A few dressed operators in place of all of T1 and T2: two N–H σ bonds and one lone pair of adenine with its N1–H12 bond stretched to 2.00 Å

Adenine (C₅H₅N₅, SMILES Nc1ncnc2[nH]cnc12, with its heavy atoms numbered from the left), with its N1–H12 bond stretched from 1.00 to 2.00 Å. Bond lengths in Å: N1–H11 1.00. We keep 6 electrons in 5 localized RHF/6-31G orbitals, and freeze the other 64. Filled in the mean field: 1 = σ(N1–H11), 2 = σ(N1–H12), 3 = p(N1). Empty: 4 = σ*(N1–H12), 5 = σ*(N1–H11).

H = Σ h_pq E_pq + ½ Σ (pq|rs)(E_pq E_rs − δ_qr E_ps), where E_pq = a_p†a_q + b_p†b_q, and a and b annihilate up and down electrons. Our bounds are for this finite model, defined by these rounded integrals, with h_pq = h_qp, (pq|rs) = (qp|rs) = (rs|pq) and all others zero. Repulsion integrals under 4 were replaced by their mean field. All energies are in millihartree.
h11 = −3491, h22 = −2743, h33 = −2930, h44 = −2215, h55 = −2291, h12 = −198, h14 = 34, h15 = −463, h24 = −663, h25 = −25, h45 = 28
(11|11) = 773, (11|22) = 418, (11|33) = 539, (11|44) = 362, (11|55) = 682, (22|22) = 536, (22|33) = 452, (22|44) = 489, (22|55) = 385, (33|33) = 595, (33|44) = 380, (33|55) = 482, (44|44) = 535, (44|55) = 333, (55|55) = 671
(12|12) = 25, (13|13) = 53, (14|14) = 24, (15|15) = 166, (23|23) = 37, (24|24) = 176, (25|25) = 21, (34|34) = 16, (35|35) = 22, (45|45) = 15
(11|12) = 14, (11|14) = −32, (11|15) = 65, (11|24) = 151, (11|25) = 37, (11|45) = −10, (22|12) = 35, (22|14) = 25, (22|15) = 92, (22|24) = 84, (22|25) = −13, (22|45) = −10, (33|12) = 27, (33|14) = −10, (33|15) = 126, (33|24) = 159, (33|45) = −25, (44|12) = 17, (44|14) = 24, (44|15) = 78, (44|24) = −20, (44|25) = −14, (44|45) = −7, (55|14) = −31, (55|15) = 5, (55|24) = 136, (55|25) = 34, (55|45) = −9
(12|14) = 19, (12|15) = 26, (12|24) = 24, (12|25) = 10, (12|45) = 9, (13|23) = 25, (13|34) = 9, (13|35) = 28, (14|15) = 5, (14|24) = −7, (14|25) = 7, (14|45) = 13, (15|24) = 55, (15|25) = −16, (15|45) = −19, (23|34) = 22, (23|35) = 10, (24|45) = −14, (25|45) = 14

Can we bound the energy E of the lowest singlet to within 0.1 with a few well-chosen sums of cubic operators? The variational 2-RDM (two-electron reduced density matrix) lower bound, or bootstrap, is a semidefinite program. Its unknowns are the one- and two-body moments (expectation values), and it minimizes ⟨H⟩ under conditions that the true state meets. The moments that it finds, the minimizer, need not be those of any state. They can be taken real, and averaged over spin rotations and the changes of orbitals' signs that leave H unchanged. We start with the sum rules ⟨N⟩ = 6, ⟨E_pq N⟩ = 6⟨E_pq⟩ and ⟨S²⟩ = 0, and with ⟨O†O⟩ ≥ 0 for every O that removes two electrons (the P condition), adds two (Q) or moves one (G). The three-index conditions T1 and T2 are large, so we impose them only on a few chosen operators, such as eigenvectors of their matrices at the current minimizer. Each can give a separate inequality, or a row of a small matrix, which covers their combinations too. At each step we try further conditions, shortlist them by their results, and from that list keep the cheapest that meets the target, or else the cheapest that gains at least two thirds as much as the best.

For orbital 1, say, α1 = a1†a1, β1 = b1†b1, α1′ = 1 − α1, n1 = E11, m1 = 2 − n1, S1 is its spin, and z1 and d1 project on zero and double occupation. A configuration lists the number of electrons in each orbital. The upper bound comes from a trial state, here the lowest singlet eigenvector, at −11091.317. Its main configurations, with their weights rounded down, are 22200 89.6%, 20220 8.2%, 21210 0.83%, 02202 0.59%, 11220 0.29%, 11211 0.15%. Numbers are computed in floating point unless they are called proved. Proved bounds are rounded outwards. Unproved energies and gains can be off by 1 in their last digit, as we round them so that they add up. Working uses the printed numbers, an expectation value given without working uses the unrounded moments, and a 0 may be a small number rounded.

Step 1. P, Q and G give −11092.691, which leaves a gap of 1.374. We show a few of the moments, rounded, in units of 10⁻⁴. We mostly pick ones that differ a lot from the trial state's, or that a test below depends on.
moment | meaning | trial state | minimizer
d5 | σ*(N1–H11) doubly occupied | 71 | 78
m3 | holes in p(N1) | 6 | 25
m3n4 | holes in p(N1) times electrons in σ*(N1–H12) | 8 | 42
n4n5 | electrons in σ*(N1–H12) times electrons in σ*(N1–H11) | 45 | 80
E51² | a pair from σ(N1–H11) to σ*(N1–H11) | −1607 | −1638
E51E42 | electrons from σ(N1–H11) to σ*(N1–H11) and from σ(N1–H12) to σ*(N1–H12) | −724 | −856
E51E45 | electrons from σ(N1–H11) to σ*(N1–H11) and from σ*(N1–H11) to σ*(N1–H12) | 11 | 16
Against the trial state, the minimizer changes the terms of H that move no electrons by +1.54. Among the others, it saves most on moving two electrons from σ(N1–H11) and σ(N1–H12) to σ*(N1–H12) and σ*(N1–H11) (−1.62), then a pair from σ(N1–H11) to σ*(N1–H11) (−0.52).

Erdahl's T1 condition is ⟨O†O + OO†⟩ ≥ 0 for any sum O of products of three annihilators. The three-body terms cancel. T2 is like T1, but for products of a creator followed by two annihilators.
We count one eigenvector for each spin multiplet, and mark the quartets with a star. T1's lowest eigenvalues are −16, −13, −12, −8.5, −7.5, −6.3. T2's lowest eigenvalues are −29, −26, −24, −21, −18, −18*. The lowest eigenvector of T2 begins 0.41 a4†a5b1 − 0.28 a1†b4a2 − 0.25 a4†a5b4 + 0.21 a2†a5b2 − 0.21 a4†b5a1. These terms carry 40% of its weight, and on their own give ⟨O†O + OO†⟩ = 13, so the small terms are what makes it negative.

To find the numbered tests, we scan thousands of simple three-index inequalities at the minimizer, and pick a few that it breaks, favouring short ones with a large estimated gain.

(1) This tests the amplitude for moving an electron from σ(N1–H11) to σ*(N1–H12) with the T2 operators u = b5†a1a5, v = b5†a4a5 and w = b5†a2a4, writing (u,v) for ⟨u†v + vu†⟩.
(u,u) = ⟨α1α5β5′ + α1′α5′β5⟩ = ⟨½ n5 − d5 + ⅔ S1·S5⟩ = ½(175) − 78 + ⅔(−12) = 1.5
(v,v) = ⟨α4α5β5′ + α4′α5′β5⟩ = ⟨½ n5 − d5 + ⅔ S4·S5⟩ = ½(175) − 78 + ⅔(−9) = 3.5
(w,w) = ⟨α2α4β5′ + α2′α4′β5⟩ = ⟨½ n4 − ¼ m2n4 + ¼ m2n5 − ¼ n4n5 + ⅓ S2·S4 + ⅓ S2·S5 + ⅓ S4·S5⟩ = ½(1862) − ¼(3523) + ¼(74) − ¼(80) + ⅓(−73) + ⅓(7) + ⅓(−9) = 23.75
(u,v) = ⟨a4†a1α5 − a4†a1β5⟩ = ⟨−⅙ E41n5 − ⅓ E51E45⟩ = −⅙(7) − ⅓(16) = −6.5
(u,w) = ⟨a1†a5†a4a2⟩ = ⟨⅙ E12E54 − ⅙ E52E14⟩ = ⅙(6) − ⅙(−24) = 5
(v,w) = ⟨−a5†a2α4 + a5†a2β5⟩ = ⟨½ E52n5 − ⅙ E52n4 + ⅙ E42E54⟩ = ½(5) − ⅙(11) + ⅙(19) ≈ 3.8
For O = 4u + 3v − w, (O,O) = 16(1.5) + 9(3.5) + 23.75 + 24(−6.5) − 8(5) − 6(3.8) ≈ −140, which is impossible. The trial state gives 17.2.

T2′ extends T2 by letting each of its two squares add its own single annihilators, on any of the same orbitals, to O. Three sets in braces give the orbitals for each of O's three factors. Eigenvectors halfway to the trial state are taken at the mean of its moments and the minimizer's. Hastings's perturbative operators are [T, a_p] for empty p and [T†, a_p] for filled p, where T = ½ Σ (pi|qj) E_pi E_qj/(ε_i + ε_j − ε_p − ε_q), over filled i, j and empty p, q, has the double excitations of first-order perturbation theory, and ε is the diagonal of the Fock matrix.
A condition's cost is its number of Lagrange multipliers: one for an equation or inequality, and r(r + 1)/2 for each spin block with r rows, which makes 1000 for P, Q and G. Its gain is the rise in the bound when we add it and solve again.
To search for good orbitals for a type of condition, we estimate the gains of many choices, solve with up to three of the most promising, and list the best. Other candidates may just take the orbitals of a numbered test. In all we solve with 13 conditions, and list 12.
condition | cost | gain
lowest T2 eigenvector | 1 | 0.246
(1) alone | 1 | 0.082
4 lowest T1 eigenvectors as separate inequalities | 4 | 0.272
4 lowest T2 eigenvectors as separate inequalities | 4 | 0.354
4 lowest T1 eigenvectors as one matrix | 10 | 0.380
4 lowest T1 eigenvectors halfway to the trial state as one matrix | 10 | 0.406
4 lowest T2 eigenvectors as one matrix | 10 | 0.479
4 lowest T2 eigenvectors halfway to the trial state as one matrix | 10 | 0.534
T2 on {5}†{1,4}{1,5} | 34 | 0.057
8 lowest T1 eigenvectors as one matrix | 36 | 0.455
T2′ on the commutators [H, a_p] | 120 | 0.000
T2′ on the perturbative operators | 120 | 0.000
We keep the 4 lowest T2 eigenvectors halfway to the trial state as one matrix, and the gap falls to 0.840.

Step 2.
moment | meaning | trial state | minimizer
m3 | holes in p(N1) | 6 | 21
z1 | σ(N1–H11) empty | 69 | 71
m3n4 | holes in p(N1) times electrons in σ*(N1–H12) | 8 | 30
S1·S2 | spin correlation of σ(N1–H11) and σ(N1–H12) | −28 | −31
E51E42 | electrons from σ(N1–H11) to σ*(N1–H11) and from σ(N1–H12) to σ*(N1–H12) | −724 | −823

T1's lowest eigenvalues are −13, −12, −8.9, −7.8, −4.1, −3.2. T2's lowest eigenvalues are −21, −20, −17, −16, −14, −13*. The lowest eigenvector of T2 begins 0.27 a5†b5a2 + 0.25 a4†b5a1 + 0.25 b2†b5b1 + 0.24 a5†b5a5 − 0.22 a2†a4b1. These terms carry 30% of its weight, and on their own give ⟨O†O + OO†⟩ = 51.

(2) This tests the amplitude for moving an electron from σ(N1–H12) to σ*(N1–H12) with the T2 operators u = b1†a1a2, v = b5†a2a5 and w = b1†a1a4.
(u,u) = ⟨α1β1′α2 + α1′β1α2′⟩ = ⟨½ m1 − z1 + ⅔ S1·S2⟩ = ½(192) − 71 + ⅔(−31) ≈ 4.3
(v,v) = ⟨α2α5β5′ + α2′α5′β5⟩ = ⟨½ n5 − d5 + ⅔ S2·S5⟩ = ½(171) − 76 + ⅔(5) ≈ 12.8
(w,w) = ⟨α1β1′α4 + α1′β1α4′⟩ = ⟨½ m1 − z1 + ⅔ S1·S4⟩ = ½(192) − 71 + ⅔(4) ≈ 27.7
(u,v) = ⟨a1†b5†b1a5⟩ = ⟨−⅔ S1·S5⟩ = −⅔(−12) = 8
(u,w) = ⟨−a4†a2α1′ + a4†a2β1′⟩ = ⟨⅙ E42m1 − ⅓ E41E12⟩ = ⅙(21) − ⅓(−11) ≈ 7.2
(v,w) = 0
For O = 5u − 3v − w, (O,O) = 25(4.3) + 9(12.8) + 27.7 − 30(8) − 10(7.2) + 6(0) ≈ −62, which is impossible. The trial state gives 35.

We solve with 11 conditions, and list 10.
condition | cost | gain
lowest T1 eigenvector | 1 | 0.112
lowest T2 eigenvector | 1 | 0.179
4 lowest T1 eigenvectors as separate inequalities | 4 | 0.156
4 lowest T2 eigenvectors as separate inequalities | 4 | 0.241
(2) with any coefficients | 6 | 0.042
8 lowest T1 eigenvectors as separate inequalities | 8 | 0.215
4 lowest T1 eigenvectors as one matrix | 10 | 0.290
4 lowest T2 eigenvectors as one matrix | 10 | 0.265
4 lowest T2 eigenvectors in one matrix with those kept | 36 | 0.324
T1 on {5}{2,4}{1,2,4} | 42 | 0.063
We keep the 4 lowest T2 eigenvectors as separate inequalities, and the gap falls to 0.599.

Step 3.
moment | meaning | trial state | minimizer
m3 | holes in p(N1) | 6 | 25
z3 | p(N1) empty | 3 | 7
m3n4 | holes in p(N1) times electrons in σ*(N1–H12) | 8 | 36
S3·S4 | spin correlation of p(N1) and σ*(N1–H12) | 0 | −8
E51E42 | electrons from σ(N1–H11) to σ*(N1–H11) and from σ(N1–H12) to σ*(N1–H12) | −724 | −770

T1's lowest eigenvalues are −8.1, −5.7, −4.9, −4.1, −3.9, −3.3. T2's lowest eigenvalues are −11, −9.8, −9.3, −8.9*, −7.9, −7.3. The lowest eigenvector of T2 begins 0.50 a5†b5a2 − 0.31 a5†a5b2 + 0.31 a5†b5a4 − 0.27 a5†b4a2 + 0.22 a5†a4b2. These terms carry 56% of its weight, and on their own give ⟨O†O + OO†⟩ = 14.

(3) This tests the amplitude for moving an electron from σ(N1–H12) to σ*(N1–H12) with the T2 operators u = b3†a3a4 and v = b3†a2a3.
(u,u) = ⟨α3β3′α4 + α3′β3α4′⟩ = ⟨½ m3 − z3 + ⅔ S3·S4⟩ = ½(25) − 7 + ⅔(−8) ≈ 0.2
(v,v) = ⟨α2α3β3′ + α2′α3′β3⟩ = ⟨½ m3 − z3 + ⅔ S2·S3⟩ = ½(25) − 7 + ⅔(−4) ≈ 2.8
(u,v) = ⟨a4†a2α3′ − a4†a2β3′⟩ = ⟨−⅙ E42m3 + ⅓ E43E32⟩ = −⅙(8) + ⅓(−7) ≈ −3.7
For O = 3u + 2v, (O,O) = 9(0.2) + 4(2.8) + 12(−3.7) ≈ −31, which is impossible. The trial state gives 0.

condition | cost | gain
lowest T1 eigenvector | 1 | 0.069
lowest T2 eigenvector | 1 | 0.068
(3) alone | 1 | 0.051
4 lowest T1 eigenvectors as separate inequalities | 4 | 0.100
4 lowest T2 eigenvectors as separate inequalities | 4 | 0.093
4 lowest T2 eigenvectors as one matrix | 7 | 0.103
4 lowest T1 eigenvectors as one matrix | 10 | 0.128
4 lowest T1 eigenvectors halfway to the trial state as one matrix | 10 | 0.143
4 lowest T2 eigenvectors in one matrix with those kept | 67 | 0.198
We keep the 4 lowest T1 eigenvectors halfway to the trial state as one matrix, and the gap falls to 0.456.

Step 4. The unit is now 10⁻⁵.
moment | meaning | trial state | minimizer
m3 | holes in p(N1) | 64 | 222
z3 | p(N1) empty | 32 | 56
S3·S4 | spin correlation of p(N1) and σ*(N1–H12) | 0 | −98
E42 | an electron from σ(N1–H12) to σ*(N1–H12) | −8489 | −8304
E42² | a pair from σ(N1–H12) to σ*(N1–H12) | −54892 | −55125
Against the trial state, the minimizer changes the terms of H that move no electrons by +1.09. Among the others, it saves most on moving a pair from σ(N1–H12) to σ*(N1–H12) (−0.41), then an electron from σ(N1–H12) to σ*(N1–H12) (−0.34), then a pair from σ(N1–H11) to σ*(N1–H11) (−0.32).

T1's lowest eigenvalues are −59, −50, −41, −28, −26, −16. T2's lowest eigenvalues are −115, −90, −76, −74*, −71, −64*. The lowest eigenvector of T2 begins 0.38 a1†a4b2 − 0.35 a2†a4b2 − 0.25 a1†a4b1 − 0.24 a4†b4a4 − 0.22 a1†b4a2. These terms carry 44% of its weight, and on their own give ⟨O†O + OO†⟩ = 1102.

(4) This tests the amplitude for moving an electron from σ(N1–H12) to σ*(N1–H12) with the T2 operators u = b3†a3a4, v = b3†a2a3 and w = b3†a3a5.
(u,u) = ⟨α3β3′α4 + α3′β3α4′⟩ = ⟨½ m3 − z3 + ⅔ S3·S4⟩ = ½(222) − 56 + ⅔(−98) ≈ −10.3, which is already impossible
(v,v) = ⟨α2α3β3′ + α2′α3′β3⟩ = ⟨½ m3 − z3 + ⅔ S2·S3⟩ = ½(222) − 56 + ⅔(−16) ≈ 44
(w,w) = ⟨α3β3′α5 + α3′β3α5′⟩ = ⟨½ m3 − z3 + ⅔ S3·S5⟩ = ½(222) − 56 + ⅔(13) ≈ 64
(u,v) = ⟨a4†a2α3′ − a4†a2β3′⟩ = ⟨−⅙ E42m3 + ⅓ E43E32⟩ = −⅙(48) + ⅓(−56) ≈ −26.7
(u,w) = ⟨−a5†a4α3′ + a5†a4β3′⟩ = ⟨⅙ E54m3 − ⅓ E53E34⟩ = ⅙(3) − ⅓(81) = −26.5
(v,w) = ⟨a5†a2α3′ − a5†a2β3′⟩ = ⟨−⅙ E52m3 + ⅓ E53E32⟩ = −⅙(−14) + ⅓(−21) ≈ −4.7
For O = 3u + v + w, (O,O) = 9(−10.3) + 44 + 64 + 6(−26.7) + 6(−26.5) + 2(−4.7) ≈ −313, which is impossible. The trial state gives 0.

Braces limit O to some orbitals.
We solve with 11 conditions, and list 10.
condition | cost | gain
(4) alone | 1 | 0.032
4 lowest T1 eigenvectors as separate inequalities | 4 | 0.082
4 lowest T2 eigenvectors as separate inequalities | 4 | 0.061
4 lowest T2 eigenvectors as one matrix | 7 | 0.062
4 lowest T2 eigenvectors halfway to the trial state as one matrix | 7 | 0.065
4 lowest T1 eigenvectors as one matrix | 10 | 0.095
4 lowest T1 eigenvectors halfway to the trial state as one matrix | 10 | 0.110
4 lowest T1 eigenvectors in one matrix with those kept | 36 | 0.147
T1 on {1,4,5} | 37 | 0.006
4 lowest T2 eigenvectors in one matrix with those kept | 67 | 0.142
We keep the 4 lowest T1 eigenvectors halfway to the trial state as one matrix, and the gap falls to 0.346.

Step 5.
moment | meaning | trial state | minimizer
m2 | holes in σ(N1–H12) | 18125 | 18672
n4 | electrons in σ*(N1–H12) | 18424 | 19055
z3 | p(N1) empty | 32 | 49
S3·S4 | spin correlation of p(N1) and σ*(N1–H12) | 0 | −54
E42 | an electron from σ(N1–H12) to σ*(N1–H12) | −8489 | −9166

T1's lowest eigenvalues are −39, −32, −23, −11, −9.5, −4.5. T2's lowest eigenvalues are −65, −63, −60, −54, −53*, −44. The lowest eigenvector of T2 begins 0.31 a1†a2b1 − 0.31 a4†a5b1 − 0.27 b4†b5b1 + 0.26 a5†b5a4 − 0.20 a2†a5b1. These terms carry 37% of its weight, and on their own give ⟨O†O + OO†⟩ = 101.

(5) This tests the amplitude for moving an electron from σ(N1–H12) to σ*(N1–H12) with the T2 operators u = b3†a3a4, v = b3†a2a3 and w = b4†a2a4.
(u,u) = ⟨α3β3′α4 + α3′β3α4′⟩ = ⟨½ m3 − z3 + ⅔ S3·S4⟩ = ½(168) − 49 + ⅔(−54) = −1, which is already impossible
(v,v) = ⟨α2α3β3′ + α2′α3′β3⟩ = ⟨½ m3 − z3 + ⅔ S2·S3⟩ = ½(168) − 49 + ⅔(−11) ≈ 27.7
(w,w) = ⟨α2α4β4′ + α2′α4′β4⟩ = ⟨½ n4 − d4 + ⅔ S2·S4⟩ = ½(19055) − 8885 + ⅔(−866) ≈ 65
(u,v) = ⟨a4†a2α3′ − a4†a2β3′⟩ = ⟨−⅙ E42m3 + ⅓ E43E32⟩ = −⅙(43) + ⅓(−32) ≈ −17.8
(u,w) = ⟨−a3†b4†b3a2⟩ = ⟨⅙ E42m3 − ⅓ E43E32⟩ = ⅙(43) − ⅓(−32) ≈ 17.8
(v,w) = ⟨−a3†b4†b3a4⟩ = ⟨⅔ S3·S4⟩ = ⅔(−54) = −36
For O = 17u + 9v + w, (O,O) = 289(−1) + 81(27.7) + 65 + 306(−17.8) + 34(17.8) + 18(−36) ≈ −3470, which is impossible. The trial state gives 33.

We solve with 11 conditions, and list 10.
condition | cost | gain
(5) alone | 1 | 0.013
4 lowest T1 eigenvectors as separate inequalities | 4 | 0.025
4 lowest T2 eigenvectors as separate inequalities | 4 | 0.026
4 lowest T1 eigenvectors as one matrix | 10 | 0.062
4 lowest T2 eigenvectors as one matrix | 10 | 0.039
8 lowest T2 eigenvectors as one matrix | 24 | 0.041
7 lowest T1 eigenvectors as one matrix | 28 | 0.066
T1 on {1}{2,4}{2,4,5} | 42 | 0.009
4 lowest T1 eigenvectors in one matrix with those kept | 78 | 0.089
4 lowest T2 eigenvectors in one matrix with those kept | 78 | 0.076
We keep the 4 lowest T1 eigenvectors as one matrix, and the gap falls to 0.284.

Step 6.
moment | meaning | trial state | minimizer
z3 | p(N1) empty | 32 | 43
S2·S4 | spin correlation of σ(N1–H12) and σ*(N1–H12) | −735 | −577
S3·S4 | spin correlation of p(N1) and σ*(N1–H12) | 0 | −38
E51² | a pair from σ(N1–H11) to σ*(N1–H11) | −16070 | −16225
E51E42 | electrons from σ(N1–H11) to σ*(N1–H11) and from σ(N1–H12) to σ*(N1–H12) | −7245 | −7501

T1's lowest eigenvalues are −31, −25, −9.5, −5.6, −4.9, −3.1. T2's lowest eigenvalues are −64, −51, −46, −42, −39*, −37. The lowest eigenvector of T2 begins 0.47 a2†a4b2 − 0.44 a4†b4a2 + 0.33 a4†b4a4 − 0.28 a2†b4a2 + 0.23 a4†a4b2. These terms carry 65% of its weight, and on their own give ⟨O†O + OO†⟩ = 7764.

(6) This tests the amplitude for moving an electron from σ(N1–H12) to σ*(N1–H12) with the T2 operators u = b3†a3a4 and v = b4†a2a4.
(u,u) = ⟨α3β3′α4 + α3′β3α4′⟩ = ⟨½ m3 − z3 + ⅔ S3·S4⟩ = ½(116) − 43 + ⅔(−38) ≈ −10.3, which is already impossible
(v,v) = ⟨α2α4β4′ + α2′α4′β4⟩ = ⟨½ n4 − d4 + ⅔ S2·S4⟩ = ½(18102) − 8616 + ⅔(−577) ≈ 50
(u,v) = ⟨−a3†b4†b3a2⟩ = ⟨⅙ E42m3 − ⅓ E43E32⟩ = ⅙(28) − ⅓(−15) ≈ 9.7
For O = 4u − v, (O,O) = 16(−10.3) + 50 − 8(9.7) ≈ −192, which is impossible. The trial state gives 33.

condition | cost | gain
(6) with any coefficients | 3 | 0.010
4 lowest T1 eigenvectors as separate inequalities | 4 | 0.011
4 lowest T2 eigenvectors as separate inequalities | 4 | 0.027
4 lowest T1 eigenvectors as one matrix | 10 | 0.013
4 lowest T1 eigenvectors halfway to the trial state as one matrix | 10 | 0.021
4 lowest T2 eigenvectors as one matrix | 10 | 0.035
4 lowest T2 eigenvectors halfway to the trial state as one matrix | 10 | 0.054
4 lowest T2 eigenvectors in one matrix with those kept | 78 | 0.064
4 lowest T1 eigenvectors in one matrix with those kept | 136 | 0.049
We keep the 4 lowest T2 eigenvectors halfway to the trial state as one matrix, and the gap falls to 0.230.

We stop here, at our limit of six steps.

These six additions cost 54, and fall short of the target. Leaving out each addition in turn would lose 0.287, 0.002, 0.055, 0.058, 0.087 and 0.054. For comparison, P, Q and G would leave 0.284 with all of T1 at a cost of 875, or 0.001 with all of T2′ at a cost of 10455.

For the conditions that we kept, the Lagrange multipliers write H as a constant plus terms with nonnegative expectation values (a sum-of-squares certificate, too long to print). Rounding them and the trial state, checking in exact arithmetic and rounding the result outwards proves −11091.548 ≤ E ≤ −11091.316.
Evaluating the certificate in the trial state shows where the remaining gap is, rounded so as to add up: 0.006 in P, 0.029 in Q, 0.084 in G, 0.036 in step 1's addition, 0.005 in step 2's addition, 0.026 in step 3's addition, 0.020 in step 4's addition, 0.019 in step 5's addition and 0.005 in step 6's addition.